Is there a bond in the 6fφ state of CH⁶⁺?

An electron in ℝ³ has H = −½Δ − 6/r_A − 1/r_B in atomic units, with A and B fixed R apart. In ξ = (r_A+r_B)/R and η = (r_B−r_A)/R, the level that becomes 6f in the united atom, 6fφ, has axial angular momentum m = 3, 2 nodes in ξ and no node in η. With its energy E(R), does W = E + 6/R have a well, or dip under its limit at infinite R?

Bounds are rounded outwards (lower ones down, upper ones up), with distances after "good to" rounded up. The percentage and the limit on t come from the printed numbers, and are rounded down.

At large R, 6fφ becomes A's n = 6 parabolic state with n₁ = 2, n₂ = 0, at −1/2. There W ≈ −1/2 + 5/R + 3/R² + 11/(2R³) (uncertified), which repels at long range through the charges 1 and 5 of the fragments.

With E = −2p²/R², 2r_Ar_B(H−E) is the sum of X = −∂(ξ²−1)∂ + 9/(ξ²−1) + p²(ξ²−1) − 7Rξ on ξ > 1 and Y = −∂(1−η²)∂ + 9/(1−η²) + p²(1−η²) − 5Rη on |η| < 1. X's third eigenvalue α and Y's lowest β grow with p and cancel at the level, so 6fφ lies above a trial energy exactly when α + β > 0 there. On Laguerre and Legendre series, X and Y are diagonal plus a sum of squares. Dropping the squares beyond a cut gives exact floors under α and β, and zeroing the coefficients beyond it gives ceilings. At R = 80, cuts at N Laguerre and L Legendre terms give:
N | L | W ≥ | W ≤ | above −1/2?
4 | 12 | −0.7054 | −0.3874 | undecided
4 | 14 | −0.6192 | −0.4124 | undecided
4 | 16 | −0.5359 | −0.4267 | undecided
4 | 18 | −0.4710 | −0.4335 | yes
4 | 20 | −0.4438 | −0.4360 | yes
4 | 23 | −0.4375 | −0.4369 | yes

By the virial theorem the product RE falls as R grows, with slope −⟨−½Δ⟩. So a floor under E at R keeps W ≥ −1/2 inwards as far as (RE + 6)/(−1/2). From R = 80:
E(80) ≥ −0.513, so RW ≥ 80×(−0.513) + 6 = −35.04, good to 70.1.
E(70.1) ≥ −0.514, so RW ≥ 70.1×(−0.514) + 6 = −30.0314, good to 61.
E(61) ≥ −0.516, so RW ≥ 61×(−0.516) + 6 = −25.476, good to 51.
E(51) ≥ −0.519, so RW ≥ 51×(−0.519) + 6 = −20.469, good to 41.
E(41) ≥ −0.523, so RW ≥ 41×(−0.523) + 6 = −15.443, good to 31.
E(31) ≥ −0.53, so RW ≥ 31×(−0.53) + 6 = −10.43, good to 21.
E(21) ≥ −0.541, so RW ≥ 21×(−0.541) + 6 = −5.361, good to 11.
E(11) ≥ −0.568, so RW ≥ 11×(−0.568) + 6 = −0.248, good to 1.
E(1) ≥ −0.672, so RW ≥ 1×(−0.672) + 6 = 5.328, which isn't negative.
These 9 steps (0.1 s) prove W ≥ −1/2 for all R ≤ 80. They exclude neither a well above −1/2 nor one beyond 80. The 5/R alone would allow steps of 5/(1/2) ≈ 10; the first is 9.9, and the shortest but the last 9.1.

At R = 80, E ≤ −0.51202 lies at least 0.012 under −1/2, which is at least 16% of the repulsion 6/80. Multiplying both charges by t and dividing R by t multiplies E by t² and the repulsion by t³, so 6fφ would dip under its limit for t < 0.16.